Gap of a frustration-free condensate with 5 modes

N bosons with annihilators a, b, c, d, e have the Hamiltonian H/N, where H = B₁†B₁ + 3B₂†B₂ + 2B₃†B₃ + B₄†B₄ + B₅†B₅ + 3B₆†B₆ + B₇†B₇ + 3B₈†B₈ and
B₁ = a² − b²
B₂ = ab − e²
B₃ = ad − bd
B₄ = ad − d²
B₅ = ae − cd
B₆ = ae − ce
B₇ = bc − c²
B₈ = be − ce
Bound the least nonzero level Δ as N → ∞.

All bounds are rounded outwards (lower ones down, upper ones up). The percentage width comes from the printed bounds.

H is a sum of positive terms hᵢⱼ, one for each pair of particles. On monomials in the creation operators it acts by differentiation, and is an integer matrix. Two particles: H = [[2,−2], [−2,2]] on a²,b²; H = [[3,−6], [−3,6]] on ab,e²; H = [[3,−2,−2], [−2,2,0], [−1,0,2]] on ad,bd,d²; H = [[4,0,−1,−3], [0,3,0,−3], [−1,0,1,0], [−3,−3,0,6]] on ae,be,cd,ce; H = [[1,−2], [−1,2]] on bc,c²; and H = 0 on any other pair. So a pair term has norm at most 9.216.

Upper bounds. A condensate φ on which every B vanishes has zero energy. Move one boson to an eigenvector of the weighted sum of ∇B∇Bᵀ/|φ|². That state is an eigenstate of H/N up to an error of order 1/√N, so each nonzero eigenvalue x is at least Δ. For example, by amplitudes a:b:c:d:e,
1:1:1:1:1 has [[14,−3,−4,−2,−5], [−3,13,−4,0,−6], [−4,−4,8,1,−1], [−2,0,1,2,−1], [−5,−6,−1,−1,13]]/5, x(125x⁴ − 1250x³ + 4200x² − 5172x + 1443) = 0, so Δ ≤ 0.3874.

Lower bounds. H² sums products of pair terms that coincide (≥ 0), share one particle (T) or are disjoint (R ≥ 0). If T + tR ≥ κH for n particles and some fixed t, averaging over the n-subsets of N particles gives T + tR(n − 3)/(N − 3) ≥ κH(N − 2)/(n − 2). For large N the left side is at most H², so Δ ≥ κ/(n − 2). For n = 3, κ is the least generalized eigenvalue away from the zero mode. On the classes of connected states on which H acts:
the 24 states connected to a³: κ = −6.716
a²c,b²c,bc²,c³: H = [[2,−2,0,0], [−2,4,−2,0], [0,−2,4,−6], [0,0,−2,6]], T = [[0,−4,4,0], [−4,10,−10,12], [4,−10,20,−42], [0,4,−14,30]], κ³ − 6κ² − 3κ + 20 = 0, κ = −1.805
a²d,abd,ad²,b²d,bd²,d³,de²: H = [[8,−2,−2,−2,0,0,0], [−4,8,0,−4,−2,0,−6], [−2,0,8,0,−4,−6,0], [−2,−2,0,6,0,0,0], [0,−1,−4,0,6,0,0], [0,0,−2,0,0,6,0], [0,−3,0,0,0,0,6]], T = [[42,−18,−22,−12,12,12,12], [−36,50,12,−28,−18,0,−30], [−22,6,60,4,−36,−54,0], [−12,−14,4,24,0,0,12], [12,−9,−36,0,32,12,6], [4,0,−18,0,4,30,0], [12,−15,0,12,6,0,0]], 23κ⁶ − 474κ⁵ + 3132κ⁴ − 5062κ³ − 18835κ² + 56080κ − 10176 = 0, κ = −2.557
That proves nothing.

Lower bounds on Δ as n grows. Knabe's version uses only the n-particle gap ε and the pair term's norm, and the other columns are κ/(n − 2):
n | largest matrix | gap ε of H ≥ | Knabe (ε − 9.216)/(n − 2) | t = 0 | t = 1 | t = 100 | seconds
3 | 24 | 0.0875 | none | fails (≈ −6.7) | fails (≈ −6.7) | fails (≈ −6.7) | 0.04
4 | 70 | 0.2174 | none | fails (≈ −3.6) | fails (≈ −3.2) | fails (≈ −1.7) | 0.03
5 | 126 | 0.4681 | none | fails (≈ −2.3) | fails (≈ −1.7) | 0.0471 | 0.09
7 | 330 | 1.164 | none | fails (≈ −1.3) | fails (≈ −0.48) | 0.361 | 0.4

So 0.361 ≤ Δ ≤ 0.3874, a width of 6.8% of the upper bound. A worst state (uncertified) at n = 7, t = 100 has mean composition 18:18:19:28:17%, against 20:20:20:20:20% for the best condensate above.